The 1sσ level of FH⁹⁺ at R = 0.3 bohr

An electron in ℝ³ has H = −½Δ − 9/r_A − 1/r_B in atomic units, with A and B fixed 0.3 apart. In ξ = (r_A+r_B)/0.3 and η = (r_B−r_A)/0.3, 1sσ has axial angular momentum m = 0, no node in ξ and no node in η. We enclose the 1sσ eigenvalue E.

Bounds are rounded outwards (lower ones down, upper ones up). Gaps and percentages come from the printed numbers, unless stated otherwise.

At R = 0 the level is the 1s state of charge 10, at −50. At large R, 1sσ becomes A's n = 1 parabolic state with n₁ = 0, n₂ = 0, at −81/2. The multipole series −81/2 − 1/R estimates −43.833, without proof.

With E = −(200/9)p², 2r_Ar_B(H−E) splits into
X = −∂(ξ²−1)∂ + p²(ξ²−1) − 3ξ on ξ > 1 and Y = −∂(1−η²)∂ + p²(1−η²) − 2.4η on |η| < 1.
Let α be X's lowest eigenvalue, and β Y's lowest. Both grow with p, and they cancel at the p of 1sσ. So any p and λ with α ≥ λ ≥ −β prove E ≥ −(200/9)p², and the reverse inequalities prove the reverse.

For a lower bound take p = 1.415 and λ = −0.24, and put ν = 3/2p = 300/283 and x = 2.83(ξ−1). Expand in Laguerre functions, f = e^(−x/2) Σ cₖLₖ(x). X is the diagonal 5.66(k+1/2) − ν(ν−1) − 3, plus D†D with D = x d/dx + x/2 − 17/283. D†D is a sum of squares that link neighbouring k. Dropping the squares that reach k ≥ 2 can only lower X + 0.24. It leaves a diagonal tail ≥ 11.3 and this form, exact in the proof and rounded here:
0.006321c₀² + 5.666c₁² + (0.06007c₀ + c₁)².
Gaussian elimination, here and below on the exact form, gives the pivots 0.00993 (c₀), 6.30 (c₁). Each negative one counts an eigenvalue under λ, and with no negative pivot, α ≥ −0.24.

On series Σ (2l+1)uₗPₗ(η) of Legendre polynomials, Y − 0.24 has the form Σ [(2l+1)(l²+l−2.64)uₗ² + 2.4(l+1)(uₗ−uₗ₊₁)² + 2.002225(l+1)(l+2)(uₗ−uₗ₊₂)²/(2l+3)]. Dropping the squares that reach l ≥ 4 leaves a tail ≥ 17.36 and this symmetric 4×4 band matrix:
l | diagonal | to l+1 | to l+2 | pivot
0 | 1.095 | −2.4 | −1.335 | 1.09
1 | 7.683 | −4.8 | −2.403 | 2.42
2 | 30.13 | −7.2 | – | 3.86
3 | 75.12 | – | – | 15.4
With no negative pivot, β ≥ 0.24 and E ≥ −(200/9)(1.415)² ≥ −44.50.

For an upper bound keep every square, but set the coefficients with k ≥ 2 or l ≥ 4 to zero, which can only raise α and β. At p = 1.4, λ = −0.26 and ν = 15/14, X + 0.26 gives
−0.01653c₀² + 5.583c₁² + (0.07143c₀ + c₁)² + (−0.9286c₁)²,
which is about −0.011 at (c₀, c₁) = (1, 0), so α < −0.26. Y − 0.26 gives Σ [(2l+1)(l²+l−2.66)uₗ² + 2.4(l+1)(uₗ−uₗ₊₁)² + 1.96(l+1)(l+2)(uₗ−uₗ₊₂)²/(2l+3)], which is about −1.4 at (u₀, u₁, u₂, u₃) = (39, 15, 4, 1). So β < 0.26 and E < −43.55.

Keeping N Laguerre and L Legendre terms, and tuning p, gives these bounds on E. The spreads are the distances between the two bounds on α, and on β, at the true p.
N | L | α spread | β spread | lower | upper | gap/(−E) | time
0 | 0 | – | – | −148 | none | – | 5 ms
2 | 2 | 8×10⁻⁵ | 2 | −87.3 | −40.7 | 106% | 8 ms
2 | 4 | 8×10⁻⁵ | 0.03 | −44.25 | −43.79 | 1.0% | 7 ms
2 | 6 | 8×10⁻⁵ | 3×10⁻⁵ | −43.8156 | −43.8138 | 0.0041% | 7 ms
3 | 8 | 4×10⁻⁶ | 7×10⁻⁹ | −43.814165 | −43.814104 | 0.00014% | 9 ms
4 | 8 | 3×10⁻⁷ | 7×10⁻⁹ | −43.8141225 | −43.8141176 | 1.1×10⁻⁵% | 9 ms
5 | 8 | 3×10⁻⁸ | 7×10⁻⁹ | −43.81411939 | −43.81411877 | 1.4×10⁻⁶% | 9 ms
The first row, with no squares, solves 2p + 1.5/p − 2.25/p² = 5.4. With long cuts but one whole group of squares omitted, the bound is −71.9 without p²(1−η²) (64% too low), −65.8 without 2.4(1−η) (50% too low) and −43.874 without D†D (0.14% too low). The estimate −43.833 was 0.043% too low.

Uncertified, the eigenfunctions of X and Y for 1sσ have ⟨ξ⟩ = 1.363, ⟨ξ²⟩ = 1.988, ⟨η⟩ = 0.624 and ⟨η²⟩ = 0.519. So ⟨1/r_A⟩ = (20/3)(1.363 + 0.624)/(1.988 − 0.519) = 9.02, ⟨1/r_B⟩ = (20/3)(1.363 − 0.624)/(1.988 − 0.519) = 3.35. Their unrounded values give ⟨−½Δ⟩ = 40.7 and, by the virial theorem, dE/dR = 10.

Changing the number of η nodes from 0, cuts that reach a gap of 0.01% before rounding give:
level | ξ, η nodes | p | N | L | E
1sσ | 0, 0 | 1.4 | 2 | 6 | [−43.816, −43.813]
2pσ | 0, 1 | 0.77 | 2 | 6 | [−13.091, −13.090]
3dσ | 0, 2 | 0.50 | 3 | 6 | [−5.6203, −5.6202]
4fσ | 0, 3 | 0.38 | 4 | 6 | [−3.1335, −3.1332]
5gσ | 0, 4 | 0.30 | 5 | 7 | [−2.0020, −2.0018]